Weighted clusters for the spin-1/2 ring-exchange model on a bond-depleted body-centred cubic lattice, J = (1, 0.5, 0.2, 0.8), K = −0.2

Spins 1/2 sit on an infinite body-centred cubic lattice with 3/8 of its bonds removed. Its 3D cell has four sites (A1, A2, B1, B2), and A2(1,0,0) is A2 shifted by (1,0,0) cells. Each cell's ten bonds form four symmetry classes:
class 1, J₁ = 1: A1–A2(1,0,0), A1–A2(1,−1,0) (making chains)
class 2, J₂ = 0.5: A1–A2, A1–A2(0,−1,0) (making chains)
class 3, J₃ = 0.2: B1–B2, B1–B2(−1,0,0) (making chains)
class 4, J₄ = 0.8: A1–B1, A1–B2(−1,0,1), A2–B1(0,1,1), A2–B2 (making chains)
H = Σ J Sᵢ·Sⱼ + K Σ R counts each bond once, with K = −0.2 and ħ = 1. Each cell has a term R on the rings A1–A2–A1(0,1,0)–A2(1,0,0) and A1–A2(1,−1,0)–A1(1,0,0)–A2(1,0,0). It is the cyclic permutation of the four spins plus its inverse. Bound the ground-state energy per site, e.

Bounds are rounded outwards (lower ones down, upper ones up). Unless stated otherwise, gaps and percentages come from the printed numbers.

Let c₁, c₂, c₃, c₄ be the means of ⟨S·S⟩ over each class and r that of ⟨R⟩ over the rings. Then e = 0.5 c₁ + 0.25 c₂ + 0.1 c₃ + 0.8 c₄ − 0.1 r. One bond has S·S = −3/4, 1/4 at total spin 0, 1, with levels −0.75, 0.25 in class 1; −0.375, 0.125 in class 2; −0.15, 0.05 in class 3; −0.6, 0.2 in class 4. R lies between −2 and 2. Term by term, e ≥ −(1/2) × 0.75 − (1/2) × 0.375 − (1/2) × 0.15 − 0.6 − (1/2) × 0.4 = −1.4375.

Any state bounds e from above. These repeat a unit along the given cell vectors, perhaps with commuting or disjoint gates on top, so that interval arithmetic can evaluate them on the infinite lattice.
optimized unit | repeated by | e ≤
eight unentangled spins | (1,0,0) (1,−1,−2) (0,1,0) | −0.4125 + 10⁻⁶
one 16-site cluster | (2,−1,−2) (1,1,0) (1,−1,0) | −0.4748
one 16-site cluster joined by four 4-site gates | (2,−1,−2) (1,1,0) (1,−1,0) | −0.5079

For Anderson's cluster bound, spread one cell's total couplings, 2 for c₁, 1 for c₂, 0.4 for c₃, 3.2 for c₄ and −0.4 for r, over the matching terms in a cluster, to make an operator W. Averaged over its symmetry copies, ⟨W⟩ = 4e in the ground state, so e ≥ λ/4 for its lowest eigenvalue λ. The weights can be tuned, and other terms added with weights that cancel over equivalent places, since neither changes that average. These are four of 34 clusters tried with tuned weights, each the best trade-off of bound and simplicity in its size range, except IV, picked as a weaker contrast:
I, a hexagon with three of its 15 neighbours: A1, A2, B2, B1(1,0,0), B2(1,0,0), A2(1,0,0), A1(1,0,0), A1(0,1,0), B1(0,1,1)
II, a class-4 bond with seven of its eight neighbours and two further sites: A1, B1, A2, B2, A2(0,−1,0), A2(1,−1,0), A2(1,0,0), B2(−1,0,0), B2(−1,0,1), A1(−1,0,0), A1(1,0,0)
III, A1 with its six neighbours and six further sites: A1, A2, A2(0,−1,0), A1(−1,0,0), A2(1,0,0), A2(1,−1,0), A1(1,0,0), B1, B2(−1,0,1), B2, B1(0,0,1), A1(0,1,0), A1(0,−1,0)
IV, a square with eight of its 16 neighbours and one further site: A1, A2, A1(−1,0,0), A2(0,−1,0), A2(−1,0,0), A2(−1,−1,0), A1(−2,0,0), B1, B2(−1,0,1), B2, B1(0,0,1), A1(−1,1,0), A1(−1,−1,0)

The table has certified lower bounds on e, with the number of free weights in brackets. The gap is from a row's best bound to the best trial state's energy, relative to 0.4829, that state's depth below the infinite-temperature energy −0.025.
cluster | sites | bonds by class | equal weights | tuned weights | added pair terms | added four-site terms | gap | seconds
I | 9 | 2+3+2+4 | −0.7704 | −0.7058 (7) | −0.6904 (15) | −0.6850 (53) | 37% | 0.8
II | 11 | 4+4+2+3 | −0.7335 | −0.6068 (10) | −0.5993 (30) | not run | 19% | 1
III | 13 | 6+6+2+4 | −0.7035 | −0.5965 (7) | −0.5869 (18) | not run | 16% | 2
IV | 13 | 6+6+2+4 | −0.7557 | −0.6781 (7) | −0.6697 (14) | not run | 34% | 2
On III, tuned weights close 55% of the gap from −0.7035 and added pair terms 4.9%. The 11 sites of II beat the 13 of IV by 0.0704.

Number the sites of III from 1 to 13. Each row's terms share its weight evenly.
for | terms | equal weight | mean in a ground state of that W | tuned weight
c₁ | 1–5, 1–6 | 2/3 | −0.208 | 1.99
c₁ | 2–4, 3–4 | 2/3 | −0.275 | −0.01
c₁ | 5–12, 6–13 | 2/3 | −0.580 | 0.02
c₂ | 1–2, 1–3 | 1/3 | −0.179 | 1.17
c₂ | 2–12, 3–13 | 1/3 | −0.173 | −0.11
c₂ | 5–7, 6–7 | 1/3 | −0.315 | −0.06
c₃ | 8–10, 9–11 | 0.4 | −0.295 | 0.4
c₄ | 1–8, 1–9 | 1.6 | −0.423 | 3.03
c₄ | 2–10, 3–11 | 1.6 | −0.613 | 0.17
r | 4–3–1–2 | −0.1 | 0.264 | −0.11
r | 1–2–12–5, 13–3–1–6 | −0.2 | 0.206 | −0.2
r | 1–6–7–5 | −0.1 | 0.397 | −0.09
Equal weights let c₁ be −0.580 on 5–12 but −0.208 on the equivalent 1–5. Tuning gives these two terms the weights 0.010 and 1.0, and both means become −0.308 in a mixture of the tuned W's lowest states. For total Sᶻ = 1/2, 3/2, 5/2, 7/2, 9/2, W's lowest levels are −2.3864, −2.3849, −2.3849, −2.3849, −2.2573, and no other sector goes below the least of them. With these rounded weights, interval Cholesky factorization proves W ≥ −2.3864, so e ≥ −0.5966. The table's −0.5965 comes from a separate certificate, with the weights tuned to seven decimals.

That optimum still tells apart operators that the lattice makes equivalent. Added terms equalize the sets (a) and (b) in turn, each the best of up to four tried, using four of the eleven further free weights.
set | added terms | mean just before its turn | weight
(a) | S·S on 1–4 | 0.178 | −0.12
(a) | S·S on 1–7 | 0.149 | −0.3
(a) | S·S on 2–5, 3–6 | 0.236 | 0.42
(b) | S·S on 1–12, 1–13 | 0.169 | −0.378
(b) | S·S on 2–3 | 0.231 | 0.093
(b) | S·S on 5–6 | 0.243 | 0.285
The twelve earlier weights are now 2.171, −0.06, −0.111, 1.377, −0.151, −0.226, 0.4, 3.13, 0.07, −0.104, −0.2, −0.096. With this rounding, W ≥ −2.3491, so e ≥ −0.5873, a gain of 0.0093. With unrounded weights, the two steps bring 55% and 45% of the gain. The table's −0.5869 comes from a separate certificate, with all 18 free weights tuned to seven decimals.

The best lower bound is the table's entry for III with added pair terms, whose certificate isn't printed. So −0.5869 ≤ e ≤ −0.5079, which is 0.0954 to 0.1744 below the unentangled state's −0.4125. Diagonalizing 20 sites with periods (2,1,0) (2,−1,−1) (1,0,1) gives an uncertified −0.4256, which the upper bound rules out for the infinite lattice.
uncertified mean | optimum of cluster III | best trial state | difference × coefficient in e
c₁ | −0.3142 | −0.3102 | 0.0020
c₂ | −0.2646 | −0.2064 | 0.0146
c₃ | −0.4133 | −0.2248 | 0.0189
c₄ | −0.3665 | −0.3467 | 0.0158
r | 0.2908 | 0.0141 | 0.0277
The last column adds up to 0.0790, which is cluster III's gap.

Retuning cluster III, without added terms, at other values of K gives these bounds, beside some of its uncertified means:
K | e ≥ | r
−0.8 | −0.8898 | 1.79
−0.6 | −0.7303 | 1.33
−0.4 | −0.6439 | 0.61
0 | −0.5783 | 0.03
0.2 | −0.5911 | −0.28
0.6 | −0.7339 | −1.09
Used as a trial state at another K, the original ground state has energy e + (0.5 r)(K + 0.2), which can't be below that row's bound. Since e ≤ −0.5079, K = 0.2 gives r ≥ (−0.5911 + 0.5079)/0.2 ≥ −0.416 and K = −0.6 gives r ≤ (−0.7303 + 0.5079)/(−0.2) ≤ 1.112.